A waveguide of width 4 with one bulge

x | 0 | 2 | 5 | 11 | 14 | 16 | 18 | 19 | 21 | 23 | 26
ceiling | 4 | 5 | 3 | 4 | 2 | 3 | 0 | 1 | 0 | 0 | −1
floor | 0 | 1 | −1 | −2 | −2 | −1 | −2 | −3 | −4 | −3 | −5

Two hard walls run straight between these heights, and level beyond them. Bound the eigenvalues λₙ of −∇² below the continuum.

Bounds are rounded outwards (lower ones down, upper ones up), and all levels with the potential V are rounded down. Gaps and percentages come from the printed numbers.

The continuum's edge is π²/16 = 0.6168503. A cross-section of width w costs at least V = π²/w², so the lowest level of −f″ + Vf is a lower bound. Trial states f(x) times the local transverse ground state instead see W = V + (π²(a² + ab + b²)/3 + (a − b)²/4)/w², where a and b are the floor's and ceiling's slopes. So every level of −f″ + Wf is an upper bound (Born–Huang).

x | w | a, b | Ww²
0 to 2 | 4 | 1/2, 1/2 | 5π²/4 = 12.34
2 to 5 | 4 | −2/3, −2/3 | 13π²/9 = 14.26
5 to 11 | 4 to 6 | −1/6, 1/6 | 109π²/108 + 1/36 = 9.989
11 to 14 | 6 to 4 | 0, −2/3 | 31π²/27 + 1/9 = 11.44
14 to 16 | 4 | 1/2, 1/2 | 5π²/4 = 12.34
16 to 18 | 4 to 2 | −1/2, −3/2 | 25π²/12 + 1/4 = 20.81
18 to 19 | 2 to 4 | −1, 1 | 4π²/3 + 1 = 14.16
19 to 21 | 4 | −1/2, −1/2 | 5π²/4 = 12.34
21 to 23 | 4 to 3 | 1/2, 0 | 13π²/12 + 1/16 = 10.75
23 to 26 | 3 to 4 | −2/3, −1/3 | 34π²/27 + 1/36 = 12.46

At the energy edge − κ², the solution that decays on the left starts with f′/f = κ. By Sturm, a level lies lower exactly if f has a node or ends with f′/f < −κ. In unit steps, integrate with each step's least V at κ = 0.47, and with its largest W at κ = 0.36. The integration carries unrounded values.

to x | w there | least V | f′/f | largest W | f′/f
1 | 4 | 0.617 | 0.470 | 0.771 | 0.466
2 | 4 | 0.617 | 0.470 | 0.771 | 0.509
3 | 4 | 0.617 | 0.470 | 0.891 | 0.597
4 | 4 | 0.617 | 0.470 | 0.891 | 0.624
5 | 4 | 0.617 | 0.470 | 0.891 | 0.632
6 | 13/3 | 0.526 | 0.410 | 0.624 | 0.476
7 | 14/3 | 0.453 | 0.332 | 0.532 | 0.354
8 | 5 | 0.395 | 0.249 | 0.459 | 0.239
9 | 16/3 | 0.347 | 0.159 | 0.400 | 0.120
10 | 17/3 | 0.307 | 0.058 | 0.351 | −0.020
11 | 6 | 0.274 | −0.065 | 0.311 | −0.212
12 | 16/3 | 0.274 | −0.206 | 0.402 | −0.384
13 | 14/3 | 0.347 | −0.324 | 0.525 | −0.557
14 | 4 | 0.453 | −0.392 | 0.715 | −0.716
15 | 4 | 0.617 | −0.294 | 0.771 | −1.326
16 | 4 | 0.617 | −0.121 | 0.771 | node
17 | 3 | 0.617 | 0.095 | 2.312 | –
18 | 2 | 1.097 | 0.620 | 5.203 | –
19 | 4 | 0.617 | 0.523 | 3.540 | –
20 | 4 | 0.617 | 0.490 | 0.771 | –
21 | 4 | 0.617 | 0.478 | 0.771 | –
22 | 7/2 | 0.617 | 0.473 | 0.878 | –
23 | 3 | 0.806 | 0.589 | 1.195 | –
24 | 10/3 | 0.888 | 0.672 | 1.384 | –
25 | 11/3 | 0.734 | 0.608 | 1.121 | –
26 | 4 | 0.617 | 0.520 | 0.926 | –

The first ends above −0.47 with no node, so no level is below 0.3959. The second has a node, so λ₁ ≤ 0.4873. These and finer steps give these levels, where with V only the first is a bound:

step | levels with V | with W
1 | 0.3993, 0.6007 | 0.4858
1/4 | 0.4188, 0.616008 | 0.4592
1/32 | 0.4251 | 0.4523

Cutting off a lead 1.5 widths down with a Robin wall of coefficient κ leaves a tail that costs at least its threshold minus κ². So λₙ is at least the smaller of that and the cut region's n-th level, which finite elements bound by Lehmann–Goerisch. The same functions, with tails that decay at the rate κ, give upper bounds. Binding is the edge minus the upper bound.

n | κ | lower | upper | binding/edge | gap/binding
1 | 0.4151 | 0.444493 | 0.444495 | 27.9% | 0.0012%

Neumann cuts at x = 0 and 26 leave level 2 at or above 0.6895, so exactly one level lies below the edge. Of the binding energy of λ₁, in steps of 1/32, V gives 111%, and W gives 95%.